BH₂⁶⁺ as an isosceles triangle with an apex of 90°: a lower bound from the local energy, built term by term

An electron moves around these fixed nuclei, with positions (x, y, z) in bohr:
  1: charge 5 at (−0.004, 0, 0)
  2: charge 1 at (0.251, 0.255, 0)
  3: charge 1 at (0.251, −0.255, 0)
E is the ground-state energy. In atomic units, without the constant repulsion between the nuclei, H = −∇²/2 + V, where V is the sum over the nuclei of −(charge)/(distance from the nucleus). Write Δ for ∇².
A variational calculation with many Gaussians gives E ≈ −17.807 (computed). The task is to prove a lower bound without a basis set.

Terms that are alike share a coefficient, and are written as sums:
  Σ is over all the nuclei
  Σ_A is over nucleus 1
  Σ_B is over nuclei 2 and 3
  Σ_K is over the pairs (1, 2) and (1, 3), 0.36 apart
  Σ_L is over the pair (2, 3), 0.51 apart
Inside a sum, a is the electron's distance from the first nucleus and b from the second. So |∇a| = 1 and Δa = 2/a, and c = ∇a·∇b is the cosine of the angle between the directions to the two nuclei. Also r² = x² + y² + z².

The local energy of φ = exp(−S) is
  W = Hφ/φ = V + ΔS/2 − |∇S|²/2.
For any state ψ, integration by parts gives ⟨ψ|H − W|ψ⟩ = ∫|∇ψ − ψ∇φ/φ|²/2 ≥ 0, so E ≥ inf W (Barta's inequality). Here S must be finite inside the region. It may have cusps, but no kink across a surface, which would add a delta function to W. W is concave in the coefficients of S, so optimizing them is a convex problem with one constraint for each configuration, and only a few constraints are active. Adding a multiple of f to S changes W at the rate Δf/2 − ∇S·∇f. It can raise the best bound by at most its coefficient times the sum of these rates, weighted by the active constraints' Lagrange multipliers. Limits are for ε → 0⁺. Where W diverges, the constraint is that its leading coefficient is not negative, and the rates are those of that coefficient. The rates use the printed coefficients. Multipliers and optimized values are only computed. The multipliers add up to 1, apart from those where W diverges, and negligible ones are left out. “Proved” means that W ≥ the bound was verified for all configurations by interval arithmetic on boxes, with 1/r as a coordinate far away, and with each pole bounded through its coefficient. Proved bounds are rounded down, and the gaps and their percentages come from the bounds and E as printed.

Start with S = α Σ_A(a) + β Σ_B(a), a product of orbitals on all the nuclei. W's poles at the nuclei must not be negative, so α ≥ 5 and β ≥ 1. But far away all the ∇a are parallel, so |∇S|² tends to at least 49, and the best bound is only −49/2. S needs each cusp only near its own nucleus.

Each new term comes from a scan of simple ones, with additive constants sized from the variational calculation. Every candidate in turn is added, with all the coefficients roughly optimized, and one is picked by how close its bound comes to the computed E, with a penalty for a long formula. The other candidates shown are sampled afterwards, favouring those that gain, but leaving out any that beat it or nearly tie. Pairs of the candidates shown are tried too, though some may be skipped. A pair is kept only if it looks clearly better than those tried that include the term picked and have no tiny coefficient. The search also tries dropping a term that it added earlier. These tries are reported only when they are adopted.

Round 1. About 190 candidates are tried for a term γf, including these:
  f = ln(5 Σ_A(exp(−5a)) + Σ_B(exp(−5a))).
  f = ln(5 Σ_A(exp(−4a)) + Σ_B(exp(−4a))).
  f = Σ_L(1/(a + b)), Δf = Σ_L(−2/(a(a + b)²) − 2/(b(a + b)²) + 4(1 + c)/(a + b)³).
  f = ln(10 Σ_A(exp(−2.5a)) + Σ_B(exp(−2.5a))).
  f = Σ_A(a²/(0.3 + a)), Δf = Σ_A(6/(0.3 + a) − 6a/(0.3 + a)² + 2a²/(0.3 + a)³).
With all the coefficients optimized again:
  f | best γ | bound
  ln(5 Σ_A(exp(−5a)) + Σ_B(exp(−5a))) | −0.43 | −18.33
  ln(5 Σ_A(exp(−4a)) + Σ_B(exp(−4a))) | −0.60 | −18.23
  Σ_L(1/(a + b)) | −0.021 | −23.55
  ln(10 Σ_A(exp(−2.5a)) + Σ_B(exp(−2.5a))) | −2.0 | −18.12
  Σ_A(a²/(0.3 + a)) | −0.32 | −22.73
Keep ln(10 Σ_A(exp(−2.5a)) + Σ_B(exp(−2.5a))), so that S = α Σ_A(a) + β Σ_B(a) + γ ln(10 Σ_A(exp(−2.5a)) + Σ_B(exp(−2.5a))).
With γ = −2.02, β = 0.08 and α = 0.41, E ≥ −18.13 is proved, which leaves a gap of 0.32 to the computed E.
At the optimum, the active constraints are:
  (1) (0.06, 0, 0.2), 0.21 from nucleus 1: multiplier 0.71
  (2) (−0.13, 0, 0), 0.13 from nucleus 1: multiplier 0.23
  (3) (0.3, 0.31, 0), 0.074 from nucleus 2: multiplier 0.06

Round 2. About 180 candidates are tried for a term δf, including these:
  f = z²/(0.2 + r²), Δf = 2/(0.2 + r²) − 14z²/(0.2 + r²)² + 8r²z²/(0.2 + r²)³.
  f = y²/√(0.2 + r²), Δf = −7y²/((0.2 + r²)√(0.2 + r²)) + 3r²y²/((0.2 + r²)²√(0.2 + r²)) + 2/√(0.2 + r²).
  f = Σ_L(ln(0.05 + ab)), Δf = Σ_L(2a/(b(0.05 + ab)) + 2b/(a(0.05 + ab)) + 2c/(0.05 + ab) − a²/(0.05 + ab)² − b²/(0.05 + ab)² − 2abc/(0.05 + ab)²).
  f = ln(0.2 + r²), Δf = 6/(0.2 + r²) − 4r²/(0.2 + r²)².
  f = Σ_K(ln(a + b)), Δf = Σ_K(2/(a(a + b)) + 2/(b(a + b)) − 2(1 + c)/(a + b)²).
One more from the sample is left out, because its weighted sum of rates is unreliable.
With all the coefficients optimized again:
  f | rates at (1), (2), (3) | weighted sum | best δ | bound
  z²/(0.2 + r²) | −7.0, 4.6, 2.6 | −3.8 | −0.0046 | −18.11
  y²/√(0.2 + r²) | 2.0, 2.1, −2.7 | 1.7 | 0.024 | −18.08
  Σ_L(ln(0.05 + ab)) | −1.6, −11, 33 | −1.7 | −0.0039 | −18.12
  ln(0.2 + r²) | 2.0, 6.5, −7.1 | 2.5 | 0.039 | −18.06
  Σ_K(ln(a + b)) | −7.3, −11, −6.0 | −8.1 | −0.031 | −17.89
Keep Σ_K(ln(a + b)), so that S = α Σ_A(a) + β Σ_B(a) + γ ln(10 Σ_A(exp(−2.5a)) + Σ_B(exp(−2.5a))) + δ Σ_K(ln(a + b)).
With δ = −0.031, γ = −2.04, β = 0.133 and α = 0.457, E ≥ −17.891 is proved, which leaves a gap of 0.084.
At the optimum, the active constraints are:
  (1) (0.03, 0, 0.27), 0.27 from nucleus 1: multiplier 0.9
  (2) (0.09, 0.06, 0), 0.11 from nucleus 1: multiplier 0.1
  (3) (ε − 0.004, 0, 0), on nucleus 1: εW → α − 2.31γ + 5.55δ − 5 (to three digits), multiplier 1.1
  (4) (0.251 + ε, 0.255, 0), on nucleus 2: εW → β − 0.468γ + 2.77δ − 1 (to three digits), multiplier 0.73

Round 3. About 170 candidates are tried for a term ηf, including these:
  f = Σ_A(√(0.05 + a²)), Δf = Σ_A(3/√(0.05 + a²) − a²/((0.05 + a²)√(0.05 + a²))).
  f = Σ_L(ln(a + b)), Δf = Σ_L(2/(a(a + b)) + 2/(b(a + b)) − 2(1 + c)/(a + b)²).
  f = Σ_A(√(0.02 + a²)), Δf = Σ_A(3/√(0.02 + a²) − a²/((0.02 + a²)√(0.02 + a²))).
  f = ln(Σ(exp(−10a))), for which, with m for the sum, ∇m = Σ((−10 exp(−10a))∇a), Δm = Σ((100 − 20/a) exp(−10a)) and Δf = Δm/m − |∇m|²/m².
  f = Σ_K(1/(a + b)), Δf = Σ_K(−2/(a(a + b)²) − 2/(b(a + b)²) + 4(1 + c)/(a + b)³).
One more from the sample is left out, because its weighted sum of rates is unreliable.
With all the coefficients optimized again:
  f | rates at (1), (2), (3), (4) | weighted sum | best η | bound
  Σ_A(√(0.05 + a²)) | −0.68, 3.6, 0, 0 | −0.25 | −0.0047 | −17.888
  Σ_L(ln(a + b)) | −3.83, 15.7, 0, 1.96 | −0.45 | −0.0041 | −17.887
  Σ_A(√(0.02 + a²)) | −1.1, 4.5, 0, 0 | −0.54 | −0.0055 | −17.887
  ln(Σ(exp(−10a))) | 25, −17, −9.5, −9.7 | 3.3 | 0.0049 | −17.884
  Σ_K(1/(a + b)) | 28, −100, −15, −7.7 | −6.9 | −0.0065 | −17.862
Keep Σ_K(1/(a + b)), so that S = α Σ_A(a) + β Σ_B(a) + γ ln(10 Σ_A(exp(−2.5a)) + Σ_B(exp(−2.5a))) + δ Σ_K(ln(a + b)) + η Σ_K(1/(a + b)).
With η = −0.006, δ = −0.053, γ = −2.03, β = 0.1585 and α = 0.511, E ≥ −17.865 is proved, which leaves a gap of 0.058.
At the optimum, the active constraints are:
  (1) (−0.21, 0, 0), 0.21 from nucleus 1: multiplier 0.39
  (2) (0.1, 0, 0.07), 0.13 from nucleus 1: multiplier 0.36
  (3) (0.36, 0.41, 0), 0.19 from nucleus 2: multiplier 0.25

Round 4. About 170 candidates are tried for a term ζf, including these:
  f = ln(0.7 Σ_A(exp(−4a)) + Σ_B(exp(−4a))).
  f = x²/(0.05 + r²), Δf = 2/(0.05 + r²) − 14x²/(0.05 + r²)² + 8r²x²/(0.05 + r²)³.
  f = ln(30 Σ_A(exp(−10a)) + Σ_B(exp(−10a))).
  f = x²/(0.02 + r²), Δf = 2/(0.02 + r²) − 14x²/(0.02 + r²)² + 8r²x²/(0.02 + r²)³.
Two more from the sample are left out, because their weighted sums of rates are unreliable.
With all the coefficients optimized again:
  f | rates at (1), (2), (3) | weighted sum | best ζ | bound
  ln(0.7 Σ_A(exp(−4a)) + Σ_B(exp(−4a))) | 7.8, −9.0, 4.7 | 0.98 | 0.026 | −17.843
  x²/(0.05 + r²) | −28, −7.6, −1.6 | −14 | −0.00021 | −17.861
  ln(30 Σ_A(exp(−10a)) + Σ_B(exp(−10a))) | 7.4, −32, 20 | −3.6 | −0.0097 | −17.833
  x²/(0.02 + r²) | −41, −26, −1.0 | −26 | −0.00018 | −17.860
Keep ln(30 Σ_A(exp(−10a)) + Σ_B(exp(−10a))), so that S = α Σ_A(a) + β Σ_B(a) + γ ln(10 Σ_A(exp(−2.5a)) + Σ_B(exp(−2.5a))) + δ Σ_K(ln(a + b)) + η Σ_K(1/(a + b)) + ζ ln(30 Σ_A(exp(−10a)) + Σ_B(exp(−10a))).
With ζ = −0.01, η = −0.0063, δ = −0.0546, γ = −1.904, β = 0.17 and α = 0.7051, E ≥ −17.834 is proved, which leaves a gap of 0.027.

In all, S = 0.7051 Σ_A(a) + 0.17 Σ_B(a) − 1.904 ln(10 Σ_A(exp(−2.5a)) + Σ_B(exp(−2.5a))) − 0.0546 Σ_K(ln(a + b)) − 0.0063 Σ_K(1/(a + b)) − 0.01 ln(30 Σ_A(exp(−10a)) + Σ_B(exp(−10a)))
gives E ≥ −17.834. The gap is 0.15% of the binding energy, −E.